From density inequalities to an energy bound: Ac⁷¹⁺

Ac⁷¹⁺ (argon-like actinium) has 18 electrons and a fixed nucleus, with H = Σᵢ(−½∇ᵢ² − 89/rᵢ) + W (continuum, nonrelativistic, atomic units), where W sums 1/rᵢⱼ over 153 pairs. A state with density ρ has kinetic energy T ≥ K∫ρ^(5/3) with K = 2.235 (Lieb–Thirring, with Frank, Hundertmark, Jex and Nam's constant), and ⟨W⟩ ≥ D(ρ) − C∫ρ^(4/3) with C = 1.68 (Lieb–Oxford), where D is the Hartree energy. Use them to bound Ac⁷¹⁺'s lowest energy E.

Bounds are rounded outwards (lower ones down, upper ones up). Gaps and percentages come from the printed numbers.

The Hartree–Fock determinant [Ne] 3s² 3p⁶ ¹S gives E ≤ −17818. It has T = 17818 against K∫ρ^(5/3) = 12937, and a repulsion 196 below its Hartree energy against the allowance C∫ρ^(4/3) = 418 (ρ spherically averaged). So Lieb–Thirring gives away 4881, or 27% of T, and Lieb–Oxford 222.

Without W, Lieb–Thirring gives E ≥ −1.471 × 89² × 18^(1/3) ≥ −30537, where the exact shells give −89²(2/2 + 8/8 + 8/18) ≥ −19363. To keep W, use D(ρ) ≥ ∫Vρ − D(σ), which drops D(ρ − σ) ≥ 0. Here σ is a sum of Gaussians of charges q and radii a, with the potential V = Σq erf(r/a)/r. Then E ≥ 18μ − D(σ) + ∫min[Kρ^(5/3) − Cρ^(4/3) − (89/r − V + μ)ρ], minimized over ρ at each point. With (q, a) = (0.17, 0.0019), (1.1, 0.0088), (4.1, 0.027), (12.7, 0.072) and μ = −410, E ≥ −28620. That is still 9257 below the bare shells.

Instead, apply Lieb–Thirring only to a share ε of T, just to tame the concave term, and keep the rest exact. As f(ρ) = εKρ^(5/3) − Cρ^(4/3) ≥ −C²ρ/(4εK), that costs about εT + 18C²/(4εK) = 17818ε + 5.68/ε, which suggests ε ≈ 0.018. The full bound is best at ε = 0.018, which leaves 18 electrons in h = −0.491∇² − 89/r + V − C²/(0.072K), a shift of about 17.5. Then (q, a) = (1.3, 0.0098), (6.6, 0.041), (10.2, 0.13) gives D(σ) ≤ 1713.7 (the unrounded sum of self-energies near 68.8, 424, 319 and cross terms near 230, 115, 557) and, per electron, the lower bounds 1s² −3706.2, 2s² −818.9, 2p⁶ −799.6, 3s² −343.2, 3p⁶ −335.8, so E ≥ −16549.0 − 1713.7 ≥ −18263.

A better line under f is a tangent to its convex envelope g, taken at the local value of σ: f(ρ) ≥ g(σ) + g′(σ)(ρ − σ). For ε = 0.023, g = f above ρ = (C/(2εK))³ = 4363, where the determinant has about 5.7 electrons. Now h = −0.4885∇² − 89/r + V + g′(σ), with (q, a) = (0.14, 0.005), (1.2, 0.011), (6.6, 0.041), (10.2, 0.13). The tables give its terms at a few radii (adding V's parts as rounded), and then its filled levels beside the unscreened ones.

r | σ | V | g′(σ)
0.01 | 91600 | 14 + 96 + 178 + 88 = 376 | 73.1
0.02 | 20300 | 7 + 59 + 168 + 88 = 322 | 2.65
0.05 | 4610 | 3 + 24 + 121 + 84 = 232 | −13.5
0.1 | 506 | 1 + 12 + 66 + 74 = 153 | −13.7
0.2 | 78.2 | 0.7 + 6.0 + 33.0 + 49.5 = 89.2 | −13.7

subshell | electrons | −89²/(1.954n²) | determinant's orbital energy | level ≥
1s | 2 | −4054 | −3685 | −3659.0
2s | 2 | −1013 | −810 | −813.3
2p | 6 | −1013 | −791 | −796.8
3s | 2 | −450 | −330 | −339.4
3p | 6 | −450 | −322 | −332.7

With D(σ) ≤ 1723.9 (the unrounded sum of self-energies near 1.56, 52.2, 424, 319 and cross terms near 15.7, 25.2, 12.4, 211, 106, 557) and ∫[σg′(σ) − g(σ)] ≤ 87.1, E ≥ −16400.4 − 1723.9 − 87.1 ≥ −18212. Other shares, with σ refitted, give:

ε | constant shift: E ≥ | tangent: E ≥ | gain
0.006 | −18677 | −18677 | none
0.01 | −18370 | −18365 | 5
0.05 | −18665 | −18300 | 365
0.09 | −19429 | −18505 | 924

Evaluating each step in the determinant splits the gap (uncertified):

step | constant, ε = 0.018 | tangent, ε = 0.023
Lieb–Oxford | 222.0 | 222.0
Lieb–Thirring on εT | 87.9 | 112.3
replacing f by a line | 130.2 | 54.9
D(ρ − σ) | 0.4 | 0.4
the rest (orbital relaxation, mesh and rounding) | 4.5 | 4.4

The pointwise, constant and tangent bounds miss the determinant by 61%, 2.5% and 2.2% of its energy. In the last, Lieb–Oxford causes 56% of the gap. The bound −18212 closes 74% of the bare shells' gap. Onsager's smearing, which needs no share of T, gives the best bound, E ≥ −17996. The pointwise, constant and tangent bounds took 0.6, 0.7 and 3 seconds, but the constant one started from the σ of Onsager's bound, which took 2.